Proving Temple's hypothesis for ¹Σ⁺, ³Σ⁺, ³Π and ¹Π in BH⁴⁺ at R = 2 bohr

Two electrons move in the continuum around fixed nuclei: B and H are a distance R apart, where R = 2. In atomic units Ĥ = h₁ + h₂ + 1/r₁₂, with h = −∇²/2 − 5/r_B − 1/r_H. Energies omit the nuclear repulsion, 5/2 = 2.5. The point group is C∞v, of whose rotations about the z axis only multiples of 45° are used to sort the states. In each of the sectors ¹Σ⁺ (totally symmetric), ³Σ⁺, ³Π (transforming like x) and ¹Π, the levels are E₀ ≤ E₁ ≤ …, with each multiplet counted once. How much repulsion must a bound on E₁ keep for Temple's inequality to bound E₀?

Bounds are rounded outwards (lower ones and ρ down, upper ones up). Gaps and widths come from the printed numbers, and the gaps are rounded up.

For a normalized ψ of K symmetrized correlated Gaussians, λ = ⟨Ĥ⟩ is an upper bound and r = (Ĥ − λ)ψ is the residual. If λ < ρ ≤ E₁, then (Ĥ − E₀)(Ĥ − ρ) ≥ 0, which gives Temple's E₀ ≥ λ − ‖r‖²/(ρ − λ). Even with half its kinetic energy, h is certified to stay above −27. So with T the electrons' kinetic energy and any s > 0, Ĥ + c ≥ (T + s)/2 for c = 54 + s/2. Dividing the product by Ĥ + c discounts the residual's short wavelengths, and gives the weighted bound E₀ ≥ λ − μ(ρ + c)/(ρ − λ) for a certified μ ≥ 2⟨r|(T + s)⁻¹|r⟩. Both norms are rounded up far enough to cover the rounding of λ.

The states of h below −0.9 are counted by the eigenvalues above 1 of its Birman–Schwinger kernel. Expanding that in 1300 Sturmians, with a bound on the rest, shows that eigenvalue number 31 is at most 0.937, so there are only 30: 10×σ + 6×π + 3×δ + φ. Gaussian orbitals |i⟩ approximate those, and 6×σ + 3×π + δ more, marked °, allow for correlation. Bounds on their residuals prove h ≥ Σ eᵢ|i⟩⟨i| − 0.9(1 − P), where P projects on all 44. These are the main ones used below, with their radius about the centre of charge, their mean inverse distance from each kind of centre (which shows where they sit) and their e:

orbital | √⟨r²⟩ | ⟨1/r_B⟩ | ⟨1/r_H⟩ | e
1σ | 0.479 | 5.00 | 0.50 | −13.004
2σ | 1.09 | 1.18 | 0.79 | −3.845
1π | 1.12 | 1.26 | 0.48 | −3.601
3σ | 1.39 | 1.27 | 0.38 | −3.505
4σ | 1.9 | 0.68 | 1.26 | −2.399
2π | 2.1 | 0.60 | 0.58 | −1.922
5σ | 2.4 | 0.57 | 0.44 | −1.803
3π | 2.6 | 0.58 | 0.32 | −1.705
6σ | 2.9 | 0.58 | 0.27 | −1.652
4π | 3.1 | 0.39 | 0.43 | −1.167
5π | 3.9 | 0.35 | 0.33 | −1.090
10σ | 4.9 | 0.33 | 0.19 | −0.966
11σ° | 2.4 | 0.97 | 0.83 | −0.452
7π° | 2.4 | 1.01 | 0.41 | −0.264
12σ° | 2.1 | 0.79 | 2.17 | −0.176
13σ° | 2.4 | 1.10 | 0.91 | −0.068
8π° | 1.5 | 1.51 | 0.50 | 0.300

Without repulsion a configuration has its bare energy, the sum of its e. A state with an electron outside P is only known to lie above −13.004 − 0.9 = −13.904, a ceiling on every bound from these orbitals. Bazley's projection restores part of the repulsion: by Cauchy–Schwarz, 1/r₁₂ is at least the operator that is (Q r₁₂ Q)⁻¹ on a set Q of configurations and 0 elsewhere, so that replacement lowers every level. A bound is set either by an eigenvalue of the matrix inside Q or by something left outside. Q starts from the lowest two configurations. Each later step adds the lowest one outside if that holds the bound down, and otherwise the one that gains most at that step. The first few give a certificate: with their bare energies D on a diagonal and a rounded matrix M ≥ Q r₁₂ Q, completing squares in D + M⁻¹ − x leaves as many negative ones as there are eigenvalues below x. That is done with the exact M⁻¹ and shown rounded, without terms under 0.0005, and rounding M and x can leave it a little below the table's row for the same configurations. The conclusions use each table's last row, and not these short certificates. Each table also shows how far below λ the two bounds on E₀ fall with that ρ, rounded up.

¹Σ⁺ has 16·17/2 (σ⊗σ) + 9·10/2 (π⊗π) + 4·5/2 (δ⊗δ) + 1·2/2 (φ⊗φ) = 192 configurations. With K = 64 (5.7 s), λ = −23.0316203, ‖r‖² = 3.99, s = 20, c = 64 and μ = 5.38×10⁻⁶.

added to Q | its bare energy | ρ set by | ρ | ρ − λ | Temple gap | weighted gap
nothing |  | 1σ 2σ | −16.849 | 6.1826203 | 0.646 | 0.0000411
(1σ)² | −13.004 − 13.004 = −26.008 | 1σ 2σ | −16.849 | 6.1826203 | 0.646 | 0.0000411
1σ 2σ | −13.004 − 3.845 = −16.849 | 1σ 3σ | −16.509 | 6.5226203 | 0.612 | 0.0000392
1σ 3σ | −13.004 − 3.505 = −16.509 | Q's matrix | −15.988 | 7.0436203 | 0.567 | 0.0000367
1σ 4σ | −13.004 − 2.399 = −15.403 | Q's matrix | −15.962 | 7.0696203 | 0.565 | 0.0000366
1σ 5σ | −13.004 − 1.803 = −14.807 | Q's matrix | −15.949 | 7.0826203 | 0.564 | 0.0000365
1σ 11σ° | −13.004 − 0.452 = −13.456 | Q's matrix | −15.937 | 7.0946203 | 0.563 | 0.0000365
all 192 |  | Q's matrix | −15.846 | 7.1856203 | 0.556 | 0.0000361

Dropping the repulsion already gives ρ > λ. For the first three, with x = −15.989:

rows of M | rows of M⁻¹, to four decimals | diagonal of D + M⁻¹ − x
0.438  −0.079  −0.099 | 2.3525  0.1425  0.1935 | −7.6665
−0.079  1.174  0.096 | 0.1425  0.8664  −0.0610 | 0.0064
−0.099  0.096  1.133 | 0.1935  −0.0610  0.9047 | 0.3847

The quadratic form is about −7.666(v₁ − 0.019v₂ − 0.025v₃)² + 0.390(v₃ − 0.147v₂)² + 0.0006v₂². Outside Q nothing is below 1σ 4σ at −15.403, so E₁ ≥ −15.989, against the table's −15.988.

³Σ⁺ has 16·15/2 (σ⊗σ) + 9·8/2 (π⊗π) + 4·3/2 (δ⊗δ) = 162 configurations. With K = 256 (42 s), λ = −15.927103, ‖r‖² = 3.19, s = 20, c = 64 and μ = 5.26×10⁻⁶.

added to Q | its bare energy | ρ set by | ρ | ρ − λ | Temple gap | weighted gap
nothing |  | 1σ 3σ | −16.509 | −0.581897 | no bound | no bound
1σ 2σ | −13.004 − 3.845 = −16.849 | Q's matrix | −16.022 | −0.094897 | no bound | no bound
1σ 3σ | −13.004 − 3.505 = −16.509 | Q's matrix | −15.639 | 0.288103 | 11.1 | 0.000883
1σ 6σ | −13.004 − 1.652 = −14.656 | Q's matrix | −15.616 | 0.311103 | 10.3 | 0.000819
1σ 13σ° | −13.004 − 0.068 = −13.072 | Q's matrix | −15.605 | 0.322103 | 9.91 | 0.000791
1σ 10σ | −13.004 − 0.966 = −13.970 | Q's matrix | −15.593 | 0.334103 | 9.55 | 0.000763
1σ 12σ° | −13.004 − 0.176 = −13.180 | Q's matrix | −15.585 | 0.342103 | 9.33 | 0.000745
all 162 |  | Q's matrix | −15.536 | 0.391103 | 8.16 | 0.000652

In this order it takes two configurations to lift ρ above λ. For the first three, with x = −15.618:

rows of M | rows of M⁻¹, to four decimals | diagonal of D + M⁻¹ − x
1.210  −0.079  −0.013 | 0.8305  0.0596  0.0121 | −0.4005
−0.079  1.167  −0.328 | 0.0596  0.8940  0.1175 | 0.0030
−0.013  −0.328  2.502 | 0.0121  0.1175  0.4151 | 1.3771

The quadratic form is about 1.377(v₃ + 0.009v₁ + 0.085v₂)² − 0.401(v₁ − 0.146v₂)² + 0.0015v₂². Outside Q nothing is below 1σ 4σ at −15.403, so E₁ ≥ −15.618, against the table's −15.616.

³Π has 16·9 (σ⊗π) + 9·4 (π⊗δ) + 4·1 (δ⊗φ) = 184 configurations. With K = 128 (19 s), λ = −15.54030, ‖r‖² = 4.38, s = 20, c = 64 and μ = 2.38×10⁻⁵. This ψ also reaches ³Φ, which Bazley's bound puts above −13.904.

added to Q | its bare energy | ρ set by | ρ | ρ − λ | Temple gap | weighted gap
nothing |  | 1σ 2π | −14.926 | 0.61430 | 7.14 | 0.00191
1σ 1π | −13.004 − 3.601 = −16.605 | 1σ 2π | −14.926 | 0.61430 | 7.14 | 0.00191
1σ 2π | −13.004 − 1.922 = −14.926 | 1σ 3π | −14.709 | 0.83130 | 5.27 | 0.00142
1σ 3π | −13.004 − 1.705 = −14.709 | Q's matrix | −14.432 | 1.10830 | 3.96 | 0.00107
1σ 5π | −13.004 − 1.090 = −14.094 | Q's matrix | −14.421 | 1.11930 | 3.92 | 0.00106
1σ 7π° | −13.004 − 0.264 = −13.268 | Q's matrix | −14.412 | 1.12830 | 3.89 | 0.00105
1σ 8π° | −13.004 + 0.300 = −12.704 | Q's matrix | −14.405 | 1.13530 | 3.86 | 0.00104
all 184 |  | Q's matrix | −14.390 | 1.15030 | 3.81 | 0.00103

Dropping the repulsion already gives ρ > λ. For the first three, with x = −14.433:

rows of M | rows of M⁻¹, to four decimals | diagonal of D + M⁻¹ − x
1.069  −0.185  −0.277 | 0.9780  0.0787  0.1117 | −1.1940
−0.185  2.075  0.158 | 0.0787  0.4908  −0.0241 | −0.0022
−0.277  0.158  2.314 | 0.1117  −0.0241  0.4472 | 0.1712

The quadratic form is about −1.194(v₁ − 0.066v₂ − 0.094v₃)² + 0.182(v₃ − 0.092v₂)² + 0.0014v₂². Outside Q nothing is below 1σ 4π at −14.171, so E₁ ≥ −14.433, against the table's −14.432.

¹Π has 16·9 (σ⊗π) + 9·4 (π⊗δ) + 4·1 (δ⊗φ) = 184 configurations. With K = 128 (19 s), λ = −15.44136, ‖r‖² = 3.94, s = 20, c = 64 and μ = 2.16×10⁻⁵. This ψ also reaches ¹Φ, which Bazley's bound puts above −13.904.

added to Q | its bare energy | ρ set by | ρ | ρ − λ | Temple gap | weighted gap
nothing |  | 1σ 2π | −14.926 | 0.51536 | 7.65 | 0.00206
1σ 1π | −13.004 − 3.601 = −16.605 | 1σ 2π | −14.926 | 0.51536 | 7.65 | 0.00206
1σ 2π | −13.004 − 1.922 = −14.926 | 1σ 3π | −14.709 | 0.73236 | 5.38 | 0.00146
1σ 3π | −13.004 − 1.705 = −14.709 | Q's matrix | −14.426 | 1.01536 | 3.89 | 0.00106
1σ 5π | −13.004 − 1.090 = −14.094 | Q's matrix | −14.415 | 1.02636 | 3.84 | 0.00105
1σ 7π° | −13.004 − 0.264 = −13.268 | Q's matrix | −14.404 | 1.03736 | 3.80 | 0.00104
1σ 8π° | −13.004 + 0.300 = −12.704 | Q's matrix | −14.397 | 1.04436 | 3.78 | 0.00103
all 184 |  | Q's matrix | −14.379 | 1.06236 | 3.71 | 0.00101

Dropping the repulsion already gives ρ > λ. For the first three, with x = −14.427:

rows of M | rows of M⁻¹, to four decimals | diagonal of D + M⁻¹ − x
1.014  −0.200  −0.299 | 1.0422  0.0911  0.1291 | −1.1358
−0.200  2.071  0.153 | 0.0911  0.4932  −0.0209 | −0.0058
−0.299  0.153  2.306 | 0.1291  −0.0209  0.4518 | 0.1698

The quadratic form is about −1.136(v₁ − 0.080v₂ − 0.114v₃)² + 0.184(v₃ − 0.057v₂)² + 0.0009v₂². Outside Q nothing is below 1σ 4π at −14.171, so E₁ ≥ −14.427, against the table's −14.426.

Below, E₀ is enclosed by λ and the smallest gap. Separate Ritz calculations bound E₁ from above. The width of E₀'s enclosure is given relative to the ionization energy (the ion's ground energy, from a separate trial function, less this level's upper bound: −13.000 + 23.031 = 10.031 for ¹Σ⁺, −13.000 + 15.927 = 2.927 for ³Σ⁺, −13.000 + 15.540 = 2.540 for ³Π, −13.000 + 15.441 = 2.441 for ¹Π).

sector | leading configurations of E₀ → E₁ (uncertified) | E₀ | width | E₁ | E₁ − E₀
¹Σ⁺ | (1σ)² (98%) → 1σ 2σ (91%) | [−23.0316564, −23.0316203] | 0.00036% | [−15.846, −15.821] | [7.185, 7.211]
³Σ⁺ | 1σ 2σ (93%) → 1σ 3σ (94%) | [−15.927755, −15.927103] | 0.022% | [−15.536, −15.524] | [0.391, 0.404]
³Π | 1σ 1π (96%) → 1σ 2π (93%) | [−15.54133, −15.54030] | 0.041% | [−14.39, −14.372] | [1.150, 1.170]
¹Π | 1σ 1π (93%) → 1σ 2π (91%) | [−15.44237, −15.44136] | 0.041% | [−14.379, −14.358] | [1.062, 1.085]

The second Ritz value of ψ's Gaussians, −15.429 in ¹Σ⁺, −14.340 in ³Π and −14.312 in ¹Π, is above E₁ and would be a false ρ. The lowest triplet is ³Σ⁺, as the same methods give ³Π ≥ −15.54133, ³Δ ≥ −14.254 and at least −13.904 in every other sector.